Temple and Schur bounds for Cu₅ as a 5-site fragment of the triangular lattice

All 5 sites are Cu²⁺ (s = 1/2). H = Σ J Sᵢ·Sⱼ over 5 bonds (model values, cm⁻¹):
J = 100 on 1–3, 2–3
J = 50 on 4–5
J = 44 on 3–4
J = 40 on 1–4
Bound E(S), the lowest energy of total spin S, and find the ground state's spin.

Bounds are rounded outwards (lower ones down, upper ones up), and the squared elements w and the terms of Schur's sum are rounded up. Errors and differences come from the printed numbers.

With S(…) summing spins, H is H₀ = 100 S(1,2)·S₃ + 40 S(1,2,3,5)·S₄ plus V = −40 S₂·S₄ + 4 S₃·S₄ + 10 S₄·S₅. If S(1,2), S(1,2,3) and S(1,2,3,5) have spins a, b and c, H₀ has Kambe's levels ε = −50 a(a+1) + 50 b(b+1) − 20 c(c+1) + 20 S(S+1) − 52.5. Piece by piece,
  4 S₄·S(3,5) ≥ −4×(1/2)×(1 + 1) = −4
  −40 S₂·S₄ ≥ −40×(1/2)×(1/2) = −10
  6 S₄·S₅ ≥ −6×(1/2)×(1/2 + 1) = −4.5
Pairs in several pieces get their full J: 6 + 4 = 10 on 4–5. So V ≥ −4 − 10 − 4.5 = −18.5.

By Weyl, a sector's nth level is at least its nth ε − 18.5; ρ is this bound for n = 2. Its first Kambe state has ⟨H⟩ = η ≥ E, where each bond of V adds J × projection factors × the dot product of the groups it joins. V's squared elements w to other states follow from 6j symbols, and only nonzero ones are listed. Temple gives E ≥ η − Σw/(ρ − η) if η < ρ. The Schur complement gives E ≥ L if L < ρ and Σ w/(ε − 18.5 − L) ≤ η − L.

S = 1/2, 5 multiplets: (a, b, c) = (1, 1/2, 1) at ε = −140, (1, 1/2, 0) at −100, (0, 1/2, 1) at −40, (0, 1/2, 0) at 0, …
  η = −140 − 40×(1/3)×(−1) + 4×(−1/6)×(−1) + 10×(1/2)×(−1) = −131, and ρ = −118.5.
  To (1, 1/2, 0) at −100: w = (−2×40 − 4 − 3×10)²×1/48 = 270.75
  To (0, 1/2, 1) at −40: w = 40²×1/12 < 133.4
  To (0, 1/2, 0) at 0: w = 40²×1/16 = 100
  To (1, 3/2, 1) at 10: w = (−40 − 2×4)²×1/72 = 32
  Temple: E ≥ −131 − 536.15/12.5 ≥ −173.90, worse than Weyl's −158.5.
  Schur: L = −144.15 works, as 270.75/25.65 + 133.4/85.65 + 100/125.65 + 32/135.65 ≤ 10.556 + 1.558 + 0.796 + 0.236 = 13.146 ≤ 13.15.

S = 3/2, 4 multiplets: (a, b, c) = (1, 1/2, 1) at ε = −80, (1, 3/2, 2) at −10, (0, 1/2, 1) at 20, (1, 3/2, 1) at 70.
  η = −80 − 40×(1/3)×(1/2) + 4×(−1/6)×(1/2) + 10×(1/2)×(1/2) = −84.5, and ρ = −28.5.
  To (1, 3/2, 2) at −10: w = (−40 − 2×4)²×5/96 = 120
  To (0, 1/2, 1) at 20: w = 40²×1/48 < 33.34
  To (1, 3/2, 1) at 70: w = (−40 − 2×4)²×1/288 = 8
  Temple: E ≥ −84.5 − 161.34/56 ≥ −87.39.
  Schur: L = −86.99 works, as 120/58.49 + 33.34/88.49 + 8/138.49 ≤ 2.052 + 0.377 + 0.058 = 2.487 ≤ 2.49.

Diagonalization certifies −139.642 ≤ E(1/2) ≤ −139.641. Errors from that upper end, relative to η − E ≈ −131 + 139.641 = 8.641, with Schur and Ritz keeping the lowest Kambe states exactly:
  Weyl: ≥ −158.5 (218%)
  Temple: ≥ −173.90 (396%)
  1 state: ≥ −144.15 (52%), ≤ −131 (100%)
  2 states: ≥ −139.99 (4.0%), ≤ −138.10 (18%)
  3 states: ≥ −139.98 (3.9%), ≤ −138.60 (12%)
  4 states: ≥ −139.77 (1.5%), ≤ −139.19 (5.2%)

For other spins Weyl gives E(5/2) ≥ 71.5 from (1, 3/2, 2). So S = 1/2 is lowest, by between −86.99 + 139.641 = 52.651 and −84.5 + 139.642 = 55.142 cm⁻¹.